The second gap of the optical superlattice 6 cos 2x + 8 cos 10x

An atom on the infinite line has H = −d²/dx² + V with V = 6 cos 2x + 8 cos 10x, of period π, in recoil units. Bound the gap between bands 2 and 3.

Bounds are rounded outwards (lower ones down, upper ones up). Percentages, and bounds on the gap for this V, come from the printed numbers.

V is even, so by Floquet theory gap n lies between the levels aₙ and bₙ that grow out of cos nx and sin nx. Here they are a₂ and b₂, of period π. Adding the amplitudes gives V ≥ v = −14.

a₂ is the second level among 1, cos 2x, cos 4x, …, where
V × 1 = 6 cos 2x + 8 cos 10x
V cos 2x = 3 + 3 cos 4x + 4 cos 8x + 4 cos 12x
V cos 4x = 3 cos 2x + 7 cos 6x + 4 cos 14x
V cos 6x = 7 cos 4x + 3 cos 8x + 4 cos 16x
V cos 8x = 4 cos 2x + 3 cos 6x + 3 cos 10x + 4 cos 18x
Twice the mean of f(H − E)g, for f and g up to cos 8x, is the matrix

  [−2E, 6, 0, 0, 0]
  [6, 4 − E, 3, 0, 4]
  [0, 3, 16 − E, 7, 0]
  [0, 0, 7, 36 − E, 3]
  [0, 4, 0, 3, 64 − E]

At E = 5.77 its pivots in Gaussian elimination (exact in sign) are −11.5, 1.35, 3.56, 16.5 and −1.28. As two are negative, min–max gives a₂ < 5.77. On the omitted waves H − E ≥ q² + v − E, where q ≥ 10 is the wave number. So the Schur complement is at least the matrix minus Σ uuᵀ/(q² + v − E), with u each wave's column of couplings. For the lower bound take E = 5.56:

omitted | u | denominator
cos 10x | (8, 0, 0, 0, 3) | 100 − 14 − 5.56 = 80.44
cos 12x | (0, 4, 0, 0, 0) | 144 − 14 − 5.56 = 124.44
cos 14x | (0, 0, 4, 0, 0) | 196 − 14 − 5.56 = 176.44
cos 16x | (0, 0, 0, 4, 0) | 256 − 14 − 5.56 = 236.44
cos 18x | (0, 0, 0, 0, 4) | 324 − 14 − 5.56 = 304.44

The entries that change are
(1, 1): −11.12 − 64/80.44 ≈ −11.9156
(1, 5): 0 − 24/80.44 ≈ −0.2984
(2, 2): −1.56 − 16/124.44 ≈ −1.6886
(3, 3): 10.44 − 16/176.44 ≈ 10.3493
(4, 4): 30.44 − 16/236.44 ≈ 30.3723
(5, 5): 58.44 − 9/80.44 − 16/304.44 ≈ 58.2756

The pivots become −11.9, 1.33, 3.60, 16.7 and 2.70. As only one is negative, a₂ ≥ 5.56.

b₂ is the lowest level among sin 2x, sin 4x, sin 6x, …, where
V sin 2x = 3 sin 4x − 4 sin 8x + 4 sin 12x
V sin 4x = 3 sin 2x − sin 6x + 4 sin 14x
V sin 6x = −sin 4x + 3 sin 8x + 4 sin 16x
V sin 8x = −4 sin 2x + 3 sin 6x + 3 sin 10x + 4 sin 18x
V sin 10x = 3 sin 8x + 3 sin 12x + 4 sin 20x
Up to sin 10x the matrix is

  [4 − E, 3, 0, −4, 0]
  [3, 16 − E, −1, 0, 0]
  [0, −1, 36 − E, 3, 0]
  [−4, 0, 3, 64 − E, 3]
  [0, 0, 0, 3, 100 − E]

At E = 3.04 its pivots are 0.960, 3.59, 32.7, −0.579 and 113. As one is negative, b₂ < 3.04. For the lower bound take E = 2.91:

omitted | u | denominator
sin 12x | (4, 0, 0, 0, 3) | 144 − 14 − 2.91 = 127.09
sin 14x | (0, 4, 0, 0, 0) | 196 − 14 − 2.91 = 179.09
sin 16x | (0, 0, 4, 0, 0) | 256 − 14 − 2.91 = 239.09
sin 18x | (0, 0, 0, 4, 0) | 324 − 14 − 2.91 = 307.09
sin 20x | (0, 0, 0, 0, 4) | 400 − 14 − 2.91 = 383.09

The entries that change are
(1, 1): 1.09 − 16/127.09 ≈ 0.9641
(1, 5): 0 − 12/127.09 ≈ −0.0944
(2, 2): 13.09 − 16/179.09 ≈ 13.0007
(3, 3): 33.09 − 16/239.09 ≈ 33.0231
(4, 4): 61.09 − 16/307.09 ≈ 61.0379
(5, 5): 97.09 − 9/127.09 − 16/383.09 ≈ 96.9774

The pivots become 0.964, 3.67, 32.8, 0.929 and 94.2. As none is negative, b₂ ≥ 2.91.

So 2.52 ≤ a₂ − b₂ ≤ 2.86. With other numbers of waves in each sector:

waves | b₂ | a₂ | uncertainty/gap | time
2 | [2.84, 3.30] | [1.3, 6.7] | 219% | 2 ms
3 | [2.83, 3.30] | [5.41, 6.07] | 42% | 2 ms
4 | [2.91, 3.04] | [5.49, 5.96] | 22% | 2 ms
5 | [2.91, 3.04] | [5.56, 5.77] | 13% | 2 ms
6 | [2.9246, 2.9304] | [5.589, 5.671] | 3.3% | 2 ms
7 | [2.92506, 2.92532] | [5.5961, 5.6042] | 0.31% | 2 ms
8 | [2.92506, 2.92532] | [5.59665, 5.59723] | 0.031% | 2 ms
9 | [2.925078, 2.925106] | [5.59666, 5.59689] | 0.0097% | 2 ms
10 | [2.925078, 2.925106] | [5.596674, 5.596732] | 0.0032% | 3 ms
11 | [2.92507910, 2.92507992] | [5.596676, 5.596694] | 0.00070% | 3 ms

The gap therefore lies in [2.67159608, 2.67161490]. Against a₂ ≈ 5.5967, the upper bound from five waves, 5.7660, is 0.1693 too high and the lower one, 5.5685, is 0.0282 too low. Using the smallest denominator throughout would leave it 0.0798 too low. Aronszajn's projection of V − v on the same waves leaves it 0.0243 too low.

Perturbatively, a₂ − b₂ is about twice the amplitude for scattering from wave number −2 to 2. Keeping only forward steps:
−2 → 0 → 2: 3×3/4 ≈ 2.25
Twice that is about 4.50, which is 1.68 times the true value.

Changing one amplitude:

amplitude of cos 10x | a₂ − b₂
−8 | [2.88, 2.89]
0 | [2.76, 2.77]
4 | [2.71, 2.72]
8 | [2.67, 2.68]
16 | [2.57, 2.58]
24 | [2.44, 2.45]